The anatomy of a DQG certificate for PbCl, (9e, 7o)

The bond length is set to 2.49 Å. H is the Coulomb Hamiltonian of 9 electrons in the 7 natural orbitals of a ²B₂ CASSCF/def2-TZVP (core potential on Pb) solution, with 15 inner orbitals (8 a₁, 1 a₂, 3 b₁, 3 b₂) kept full. This finite model is defined by its integrals in double precision, and its lower bounds say nothing about the continuum.

Orbitals (C2v labels; main atomic weights; outer means beyond the valence shells):
1 (b₂): Cl 3pπ
2 (a₁): σ on Cl; Cl 3s 85%, Pb 6p 9%
3 (b₁): Cl 3pπ
4 (a₁): σ on Cl; Cl 3p 80%, Cl 3s 10%
5 (b₂): Pb 6pπ
6 (a₁): outer Cl dσ
7 (b₁): outer Cl dπ

The determinant Φ with occupations |2222100⟩ and unpaired spins up lies at −651.3987 hartree. E is H's lowest doublet eigenvalue, in millihartree (mEh) from there, and −E will be called the correlation energy. Which spin and symmetry blocks of the D, Q and G conditions carry the lower bound, and which squares hold its slack?

Energy bounds are rounded outwards (lower ones down, upper ones up). The gaps and percentages that follow come from the printed numbers, except the channels' shares in Φ and Ψ, which are rounded to add up to 100%.

⟨H⟩ is linear in the one- and two-electron density matrices (the moments), so its minimum under conditions that every state obeys is a lower bound, here certified in interval arithmetic. The minimizing moments are called the optimum. With annihilators a, occupations n = a†a and their total N, ⟨B†B⟩ ≥ 0 for any linear combination B of monomials aa (D), a†a† (Q) or a†a (G). For aaa (T1) or a†aa (T2), the three-electron terms cancel in ⟨B†B + BB†⟩ ≥ 0. T2′ is ⟨B†B + CC†⟩ ≥ 0, where C is of type a†aa and B adds single annihilators to it. The moments are averaged over the doublet (Φ's and Ψ's below, too), and obey the sum rules ⟨S²⟩ = 3/4 and ⟨X(N − 9)⟩ = 0 for X = 1 or a†a. So the 9 electrons form 12 singlet and 24 triplet pairs, and the 5 holes 4 and 6. The singlet operators are P(p,q) = (a_p↑a_q↓ + a_q↑a_p↓)/√2, P(p,p) = a_p↑a_p↓ and C(p,q) = (a†_p↑a_q↑ + a†_p↓a_q↓)/√2, and the triplets are represented by R(p,q) = a_p↑a_q↑ and M(p,q) = a†_p↑a_q↓. Each condition thus splits into a singlet and a triplet channel, which are matrices with a row for each operator.

Full CI (124 ²B₂ functions) gives a state Ψ with the leading weights |2222100⟩ 0.980, |2211111⟩ 0.0081, |2220120⟩ 0.0043, |2202102⟩ 0.0026, |2220102⟩ 0.0022, |2202120⟩ 0.0012 and occupations 1.999, 1.999, 1.984, 1.978, 1.001, 0.021, 0.019. Ψ proves E ≤ −32.9456 and is numerically exact, so a lower bound's gap to that is its own slack. DQG gives E ≥ −34.709 in 0.2 s, a gap of 1.7634 mEh, or 5.4% of the correlation energy.

The multipliers found write H − L = Σ w B†B, with L the bound and w ≥ 0 in mEh, up to the sum rules and the spin average. So in Φ the squares add up to −L = 34.709 mEh. These are the largest, with the leading terms of each normalized B (all such details are uncertified).
block | terms of B that annihilate Φ | its other terms | w | ⟨B†B⟩ in Φ | product
G singlet A₁ | 0.69 C(4,6) + 0.58 C(3,7) − 0.34 C(2,4) + … | 0.16 C(5,5) + 0.10 C(6,4) + 0.10 C(7,3) + 0.08 C(2,2) − 0.06 C(4,4) + … | 909 | 0.020 | 18.2
G singlet B₁ | 0.65 C(4,7) − 0.53 C(3,6) − 0.28 C(2,3) + … | 0.07 C(7,4) − 0.07 C(6,3) | 592 | 0.0092 | 5.45
D singlet A₁ | 0.79 P(7,7) + 0.60 P(6,6) + … | 0.08 P(4,4) + 0.06 P(3,3) + 0.03 P(2,2) + 0.01 P(1,1) + … | 316 | 0.011 | 3.48
Q singlet A₁ | 0.86 P†(2,2) + 0.42 P†(2,4) + 0.22 P†(4,4) + … | 0.04 P†(7,7) + 0.04 P†(6,6) | 1232 | 0.0026 | 3.20
That is 87% of the sum.

In Ψ they add up to the gap, and the bound would be exact if every B annihilated Ψ. These are the largest there.
block | terms of B that annihilate Φ | its other terms | w | ⟨B†B⟩ in Ψ | product
Q singlet A₁ | 0.52 P†(2,4) − 0.50 P†(2,6) − 0.45 P†(4,6) + … | none above 0.01 | 254 | 0.00069 | 0.175
G singlet A₁ | 0.69 C(4,6) + 0.58 C(3,7) − 0.34 C(2,4) + … | 0.16 C(5,5) + 0.10 C(6,4) + 0.10 C(7,3) + 0.08 C(2,2) − 0.06 C(4,4) + … | 909 | 0.00018 | 0.164
G triplet A₁ | 0.54 M(7,7) + 0.47 M(4,4) + 0.45 M(6,6) + … | −0.01 M(5,5) + … | 733 | 0.00016 | 0.117
G triplet B₁ | 0.75 M(3,6) − 0.66 M(4,7) + … | none above 0.01 | 642 | 0.00017 | 0.109
That is 32% of the sum.

Each channel's share of those two sums, over all its squares before rounding, and the bound without it:
channel | rows | in Φ | in Ψ | E ≥ without it | factor on the gap
D singlet | 28 | 10% | 5% | −36.28 | ×1.89
D triplet | 21 | < 1% | 3% | −34.715 | ×1.00
Q singlet | 28 | 16% | 24% | −43.28 | ×5.86
Q triplet | 21 | < 1% | 3% | −34.804 | ×1.05
G singlet | 49 | 72% | 38% | −105.0 | ×40.9
G triplet | 49 | 2% | 27% | −38.77 | ×3.30

Without the G singlet, the optimum violates G, for example on orbitals 3 [Cl 3pπ], 4 [σ on Cl], 6 [outer Cl dσ] and 7 [outer Cl dπ]. Take B₁ = a†₇↑a₄↑ and B₂ = a†₃↑a₆↑.
rounded mean of | Ψ | optimum
B₁†B₁ = n₄↑(1−n₇↑) = n₄↑ − n₄↑n₇↑ | 0.985 | 0.960
B₂†B₂ = (1−n₃↑)n₆↑ = n₆↑ − n₃↑n₆↑ | 0.004 | 0.033
B₁†B₂ = a†₄↑a₇↑a†₃↑a₆↑ = a†₃↑a†₄↑a₇↑a₆↑ | 0.051 | 0.213
In the last column the cross term's size exceeds the Cauchy–Schwarz limit √(0.960×0.033) = 0.178. For B = B₁ − 4B₂, ⟨B†B⟩ = 0.960 + 16×0.033 − 8×0.213 = −0.216, against 0.641 in Ψ.

Without the Q singlet, the optimum violates Q, for example on orbitals 4 [σ on Cl] and 5 [Pb 6pπ]. Take B₁ = a†₄↑a†₄↓ and B₂ = a†₅↑a†₅↓.
rounded mean of | Ψ | optimum
B₁†B₁ = (1−n₄↑)(1−n₄↓) = 1 − n₄↑ − n₄↓ + n₄↑n₄↓ | 0.007 | 0.002
B₂†B₂ = (1−n₅↑)(1−n₅↓) = 1 − n₅↑ − n₅↓ + n₅↑n₅↓ | 0.000 | −0.015
B₁†B₂ = a₄↓a₄↑a†₅↑a†₅↓ = a†₅↑a†₅↓a₄↓a₄↑ | 0.000 | −0.063
The last column's −0.015 for B₂ is already impossible, and the cross term makes it worse. For B = B₁ + B₂, ⟨B†B⟩ = 0.002 − 0.015 − 2×0.063 = −0.139, against 0.007 in Ψ.

Without the G triplet, the optimum violates G, for example on orbitals 4 [σ on Cl] and 6 [outer Cl dσ]. Take B₁ = a†₆↑a₆↓ and B₂ = a†₄↑a₄↓.
rounded mean of | Ψ | optimum
B₁†B₁ = (1−n₆↑)n₆↓ = n₆↓ − n₆↑n₆↓ | 0.004 | 0.001
B₂†B₂ = (1−n₄↑)n₄↓ = n₄↓ − n₄↑n₄↓ | 0.004 | 0.000
B₁†B₂ = a†₆↓a₆↑a†₄↑a₄↓ = a†₄↑a†₆↓a₆↑a₄↓ | −0.004 | −0.006
In the last column B₂ has a mean square of about zero, which by Cauchy–Schwarz leaves no room for such a cross term. For B = B₁ + B₂, ⟨B†B⟩ = 0.001 + 0.000 − 2×0.006 = −0.011, against 0.000 in Ψ.

Without the D singlet, the optimum violates D, for example on orbitals 3 [Cl 3pπ], 4 [σ on Cl] and 7 [outer Cl dπ]. Take B₁ = a₃↓a₃↑, B₂ = a₄↓a₄↑ and B₃ = a₇↓a₇↑.
rounded mean of | Ψ | optimum
B₁†B₁ = n₃↑n₃↓ | 0.988 | 0.987
B₂†B₂ = n₄↑n₄↓ | 0.985 | 0.986
B₃†B₃ = n₇↑n₇↓ | 0.005 | 0.004
B₁†B₂ = a†₃↑a†₃↓a₄↓a₄↑ | 0.005 | 0.007
B₁†B₃ = a†₃↑a†₃↓a₇↓a₇↑ | −0.052 | −0.068
B₂†B₃ = a†₄↑a†₄↓a₇↓a₇↑ | −0.047 | −0.062
For B = B₁ + B₂ + 11B₃, the last column gives ⟨B†B⟩ = 0.987 + 0.986 + 121×0.004 + 2×0.007 − 22×0.068 − 22×0.062 = −0.389, against 0.410 in Ψ.

Without the Q triplet, the optimum violates Q, for example on orbitals 1 [Cl 3pπ] and 5 [Pb 6pπ]. For B = a†₁↑a†₅↑, B†B = (1−n₁↑)(1−n₅↑) = 1 − n₁↑ − n₅↑ + n₁↑n₅↑ has the rounded mean 0.0000 in Ψ, but −0.0005 in that optimum.

Dropping a single symmetry block of G gives these lower bounds, and factors on the gap.
symmetry | rows | singlet | triplet
A₁ | 17 | −101.4 (×38.8) | −38.17 (×2.96)
A₂ | 8 | −34.754 (×1.03) | −34.709 (×1.00)
B₁ | 12 | −50.24 (×9.81) | −35.44 (×1.41)
B₂ | 12 | −34.767 (×1.03) | −34.780 (×1.04)

Adding three-index channels to DQG, one at a time:
added | rows | E ≥ | gap closed | seconds
T1 doublet | 112 | −33.713 | 56% | 0.4
T1 quartet | 35 | −34.573 | 7.7% | 0.3
T2′ doublet | 350 | −32.9758 | 98% | 1.2
T2′ quartet | 147 | −33.362 | 76% | 0.4
all four | 644 | −32.9758 | 98% | 1.7